A ladder of bounds on the lowest ¹Σ⁺, ³Σ⁺, ³Π and ¹Π levels of BeHe⁴⁺ at R = 2 bohr

Two electrons move in the continuum around fixed nuclei: Be and He are a distance R apart, where R = 2. In atomic units Ĥ = h₁ + h₂ + 1/r₁₂, with h = −∇²/2 − 4/r_Be − 2/r_He. Energies omit the nuclear repulsion, 8/2 = 4. The point group is C∞v, of whose rotations about the z axis only multiples of 45° are used to sort the states. In each of the sectors ¹Σ⁺ (totally symmetric), ³Σ⁺, ³Π (transforming like x) and ¹Π, the levels are E₀ ≤ E₁ ≤ …, with each multiplet counted once. Enclose E₀.

Bounds are rounded outwards (lower ones and ρ down, upper ones up). Percentage gaps come from the printed numbers.

The simplest bound unites the centres. With the hydrogen-like g_A = −∇²/2 − 6/r_A, h = (2/3)g_Be + (1/3)g_He, so dropping the repulsion and filling each g's shells gives at least −36 for singlets (1s²) and −22.5 for triplets (1s 2s). The states of h below −0.88 are counted by the eigenvalues above 1 of its Birman–Schwinger kernel. Expanding that in 1300 Sturmians, with a bound on the rest, shows that eigenvalue number 30 is at most 0.982, so there are only 29: 9×σ + 6×π + 3×δ + φ. Gaussian orbitals |i⟩ approximate those, and 8×σ + 4×π + δ more allow for correlation. Bounds on their residuals prove h ≥ Σ eᵢ|i⟩⟨i| − 0.88(1 − P), where P projects on all 47. These are the main ones used below, with their radius about the centre of charge, their mean inverse distance from each kind of centre (which shows where they sit) and their e:

orbital | √⟨r²⟩ | ⟨1/r_Be⟩ | ⟨1/r_He⟩ | e
1σ | 0.787 | 4.00 | 0.50 | −9.011
2σ | 1.36 | 0.64 | 1.82 | −4.125
1π | 1.40 | 1.01 | 0.51 | −2.956
3σ | 1.38 | 0.98 | 1.06 | −2.829
4σ | 1.8 | 1.04 | 0.37 | −2.725
2π | 2.0 | 0.56 | 0.66 | −1.967
5σ | 2.6 | 0.44 | 0.60 | −1.798
3π | 3.0 | 0.49 | 0.33 | −1.494
4π | 3.0 | 0.41 | 0.44 | −1.203

¹Σ⁺ has 17·18/2 (σ⊗σ) + 10·11/2 (π⊗π) + 4·5/2 (δ⊗δ) + 1·2/2 (φ⊗φ) = 219 configurations. ³Σ⁺ has 17·16/2 (σ⊗σ) + 10·9/2 (π⊗π) + 4·3/2 (δ⊗δ) = 187 configurations. ³Π has 17·10 (σ⊗π) + 10·4 (π⊗δ) + 4·1 (δ⊗φ) = 214 configurations. ¹Π has 17·10 (σ⊗π) + 10·4 (π⊗δ) + 4·1 (δ⊗φ) = 214 configurations. Without repulsion a configuration has its bare energy, the sum of its e. A state with an electron outside P is only known to lie above −9.011 − 0.88 = −9.891, a ceiling on every bound from these orbitals. Bazley's projection restores part of the repulsion: by Cauchy–Schwarz, 1/r₁₂ is at least the operator that is (Q r₁₂ Q)⁻¹ on a set Q of configurations and 0 elsewhere, so that replacement lowers every level.

Alone in Q, a configuration is lifted by 1/⟨r₁₂⟩, which is less than its true ⟨1/r₁₂⟩, while the others stay at their bare energies. The lowest few are:

sector | configuration | bare | ⟨r₁₂⟩ | bare + 1/⟨r₁₂⟩ | ⟨1/r₁₂⟩
¹Σ⁺ | (1σ)² | −9.011 − 9.011 = −18.022 | 0.5469 | −16.19 | 2.50
¹Σ⁺ | 1σ 2σ | −9.011 − 4.125 = −13.136 | 1.853 | −12.60 | 0.641
¹Σ⁺ | 1σ 3σ | −9.011 − 2.829 = −11.840 | 1.521 | −11.18 | 0.974
¹Σ⁺ | 1σ 4σ | −9.011 − 2.725 = −11.736 | 1.380 | −11.01 | 1.01
³Σ⁺ | 1σ 2σ | −9.011 − 4.125 = −13.136 | 1.868 | −12.60 | 0.602
³Σ⁺ | 1σ 3σ | −9.011 − 2.829 = −11.840 | 1.571 | −11.20 | 0.813
³Σ⁺ | 1σ 4σ | −9.011 − 2.725 = −11.736 | 1.422 | −11.03 | 0.841
³Σ⁺ | 1σ 5σ | −9.011 − 1.798 = −10.809 | 2.794 | −10.45 | 0.422
³Π | 1σ 1π | −9.011 − 2.956 = −11.967 | 1.328 | −11.21 | 0.911
³Π | 1σ 2π | −9.011 − 1.967 = −10.978 | 2.219 | −10.53 | 0.545
³Π | 1σ 3π | −9.011 − 1.494 = −10.505 | 2.686 | −10.13 | 0.470
³Π | 1σ 4π | −9.011 − 1.203 = −10.214 | 2.966 | −9.88 | 0.407
¹Π | 1σ 1π | −9.011 − 2.956 = −11.967 | 1.259 | −11.17 | 1.05
¹Π | 1σ 2π | −9.011 − 1.967 = −10.978 | 2.209 | −10.53 | 0.572
¹Π | 1σ 3π | −9.011 − 1.494 = −10.505 | 2.676 | −10.13 | 0.500
¹Π | 1σ 4π | −9.011 − 1.203 = −10.214 | 2.965 | −9.88 | 0.413

With Q made of all configurations of the lowest orbitals (25 s in all), each sector's first two levels are bounded as follows:

orbitals | size of Q in ¹Σ⁺ | E₀ ≥ | E₁ ≥ | size of Q in ³Σ⁺ | E₀ ≥ | E₁ ≥ | size of Q in ³Π | E₀ ≥ | E₁ ≥ | size of Q in ¹Π | E₀ ≥ | E₁ ≥
1 | 1 | −16.194 | −13.136 | 0 | −13.136 | −11.840 | 0 | −11.967 | −10.978 | 0 | −11.967 | −10.978
2 | 3 | −16.187 | −12.592 | 1 | −12.601 | −11.840 | 0 | −11.967 | −10.978 | 0 | −11.967 | −10.978
4 | 4 | −16.183 | −12.592 | 1 | −12.601 | −11.840 | 2 | −11.214 | −10.978 | 2 | −11.173 | −10.978
5 | 7 | −16.160 | −12.570 | 3 | −12.584 | −11.736 | 3 | −11.213 | −10.978 | 3 | −11.173 | −10.978
8 | 13 | −16.129 | −12.568 | 7 | −12.581 | −11.167 | 8 | −11.201 | −10.505 | 8 | −11.164 | −10.505
13 | 22 | −16.124 | −12.562 | 13 | −12.576 | −11.166 | 18 | −11.185 | −10.501 | 18 | −11.144 | −10.490
18 | 47 | −16.111 | −12.561 | 34 | −12.574 | −11.147 | 36 | −11.184 | −10.495 | 36 | −11.143 | −10.483
29 | 73 | −16.108 | −12.559 | 54 | −12.573 | −11.146 | 75 | −11.177 | −10.484 | 75 | −11.134 | −10.472
37 | 134 | −16.056 | −12.553 | 109 | −12.568 | −11.118 | 131 | −11.161 | −10.470 | 131 | −11.116 | −10.455
47 | 219 | −15.823 | −12.543 | 187 | −12.562 | −11.093 | 214 | −11.136 | −10.458 | 214 | −11.078 | −10.438

For a normalized ψ of K symmetrized correlated Gaussians, λ = ⟨Ĥ⟩ is an upper bound and r = (Ĥ − λ)ψ is the residual. If λ < ρ ≤ E₁, then (Ĥ − E₀)(Ĥ − ρ) ≥ 0, which gives Temple's E₀ ≥ λ − ‖r‖²/(ρ − λ). Even with half its kinetic energy, h is certified to stay above −18.5. So with T the electrons' kinetic energy and any s > 0, Ĥ + c ≥ (T + s)/2 for c = 37 + s/2. Dividing the product by Ĥ + c discounts the residual's short wavelengths, and gives the weighted bound E₀ ≥ λ − μ(ρ + c)/(ρ − λ) for a certified μ ≥ 2⟨r|(T + s)⁻¹|r⟩. Both norms are rounded up far enough to cover the rounding of λ.

¹Σ⁺ has ρ = −12.543, s = 10 and c = 42:

K | λ | ‖r‖² | μ | Temple's bound | weighted bound | seconds
2 | −15.324 | 119 | 0.710 | −58.2 | −22.845 | 0.1
4 | −15.585 | 75.0 | 0.176 | −40.3 | −17.290 | 0.2
8 | −15.653 | 39.6 | 0.0238 | −28.4 | −15.879 | 0.4
16 | −15.6619 | 16.0 | 0.00316 | −20.80 | −15.6918 | 0.9
32 | −15.66320 | 5.39 | 0.000273 | −17.40 | −15.66578 | 1.9
64 | −15.663313 | 2.21 | 1.78×10⁻⁵ | −16.372 | −15.663482 | 4.6
128 | −15.6633190 | 1.23 | 1.35×10⁻⁶ | −16.058 | −15.6633318 | 11

In the last row ρ − λ = 3.1203190, so the weighted bound subtracts 1.35×10⁻⁶·29.457/3.1203190 ≤ 0.0000128.

³Σ⁺ has ρ = −11.093, s = 10 and c = 42:

K | λ | ‖r‖² | μ | Temple's bound | weighted bound | seconds
4 | −12.402 | 56.5 | 0.241 | −55.6 | −18.093 | 0.2
8 | −12.513 | 34.5 | 0.0612 | −36.9 | −13.846 | 0.4
16 | −12.544 | 17.9 | 0.0145 | −24.9 | −12.853 | 0.9
32 | −12.5505 | 7.11 | 0.00181 | −17.43 | −12.5889 | 1.8
64 | −12.55140 | 3.16 | 0.000136 | −14.72 | −12.55429 | 4.5
128 | −12.551452 | 1.16 | 1.28×10⁻⁵ | −13.347 | −12.551724 | 11
256 | −12.5514564 | 0.877 | 2.94×10⁻⁶ | −13.153 | −12.5515188 | 34

In the last row ρ − λ = 1.4584564, so the weighted bound subtracts 2.94×10⁻⁶·30.907/1.4584564 ≤ 0.0000624.

³Π has ρ = −10.458, s = 10 and c = 42 (its Gaussians also reach ³Φ, which Bazley's bound puts above −9.891):

K | λ | ‖r‖² | μ | Temple's bound | weighted bound | seconds
4 | −11.021 | 52.0 | 0.154 | −103.4 | −19.649 | 0.3
8 | −11.095 | 27.5 | 0.0376 | −54.3 | −12.957 | 0.7
16 | −11.117 | 16.7 | 0.00787 | −36.5 | −11.494 | 1.4
32 | −11.1211 | 7.29 | 0.00116 | −22.2 | −11.1763 | 2.9
64 | −11.12159 | 2.66 | 0.000146 | −15.14 | −11.12853 | 6.8
128 | −11.12162 | 1.97 | 7.17×10⁻⁵ | −14.10 | −11.12503 | 14
256 | −11.121651 | 1.57 | 1.47×10⁻⁵ | −13.49 | −11.122350 | 46

In the last row ρ − λ = 0.663651, so the weighted bound subtracts 1.47×10⁻⁵·31.542/0.663651 ≤ 0.000699.

¹Π has ρ = −10.438, s = 10 and c = 42 (its Gaussians also reach ¹Φ, which Bazley's bound puts above −9.891):

K | λ | ‖r‖² | μ | Temple's bound | weighted bound | seconds
4 | −10.958 | 52.1 | 0.147 | −111.2 | −19.881 | 0.3
8 | −11.029 | 27.0 | 0.0371 | −56.8 | −13.011 | 0.6
16 | −11.050 | 14.0 | 0.00944 | −34.0 | −11.537 | 1.2
32 | −11.0544 | 6.81 | 0.00126 | −22.2 | −11.1190 | 2.6
64 | −11.05500 | 2.85 | 0.000163 | −15.68 | −11.06334 | 5.8
128 | −11.05506 | 2.44 | 4.63×10⁻⁵ | −15.01 | −11.05743 | 15
256 | −11.055077 | 1.69 | 1.31×10⁻⁵ | −13.80 | −11.055748 | 45

In the last row ρ − λ = 0.617077, so the weighted bound subtracts 1.31×10⁻⁵·31.562/0.617077 ≤ 0.000671.

Here are the lower bounds together. In brackets is each one's gap to the best upper bound, relative to the ionization energy (the ion's ground energy, from a separate trial function, less this level's upper bound: −9.002 + 15.663 = 6.661 for ¹Σ⁺, −9.002 + 12.551 = 3.549 for ³Σ⁺, −9.002 + 11.121 = 2.119 for ³Π, −9.002 + 11.055 = 2.053 for ¹Π).

method | ¹Σ⁺ | ³Σ⁺ | ³Π | ¹Π
united centres | −36 (305%) | −22.5 (280%) | −22.5 (537%) | −36 (1215%)
bare | −18.022 (35%) | −13.136 (16%) | −11.967 (40%) | −11.967 (44%)
Bazley, one configuration | −16.194 (8.0%) | −12.601 (1.4%) | −11.214 (4.4%) | −11.173 (5.7%)
Bazley, 47 orbitals | −15.823 (2.4%) | −12.562 (0.30%) | −11.136 (0.68%) | −11.078 (1.1%)
Temple | −16.058 (5.9%) | −13.153 (17%) | −13.49 (112%) | −13.80 (134%)
weighted | −15.6633318 (0.00019%) | −12.5515188 (0.0018%) | −11.122350 (0.033%) | −11.055748 (0.033%)
E₀ ∈ | [−15.6633318, −15.6633190] | [−12.5515188, −12.5514564] | [−11.122350, −11.121651] | [−11.055748, −11.055077]

³Σ⁺ − ¹Σ⁺ is in [3.1118002, 3.1118754], and the first row whose bound on ³Σ⁺ proves that order is "bare". ³Π − ¹Σ⁺ is in [4.5409690, 4.5416808], and the first row whose bound on ³Π proves that order is "bare". ¹Π − ¹Σ⁺ is in [4.6075710, 4.6082548], and the first row whose bound on ¹Π proves that order is "bare". Adding 4 for the centres puts ¹Σ⁺ above −11.664, at least 1.933 above separated ground-state Be²⁺ + He²⁺ (at most −(4 − 5/16)² ≤ −13.597, by a screened 1s² trial function). Adding 4 for the centres puts ³Σ⁺ above −8.552, at least 1.448 above separated ground-state Be³⁺ + He⁺ (−8 − 2 = −10). The lowest triplet is ³Σ⁺, as the same methods give ³Π ≥ −11.122350, ³Δ ≥ −10.184 and at least −9.891 in every other sector. The last trial functions have these means, which are not bounds (Σ runs over the electrons, and equivalent centres are averaged):

state | kinetic energy | r₁₂ | 1/r₁₂ | Σ1/r_Be | Σ1/r_He
¹Σ⁺ | 13.628 | 0.621 | 2.187 | 7.365 | 1.008
³Σ⁺ | 10.068 | 1.98 | 0.554 | 4.572 | 2.443
³Π | 9.338 | 1.60 | 0.758 | 4.788 | 1.032
¹Π | 9.302 | 1.65 | 0.766 | 4.760 | 1.043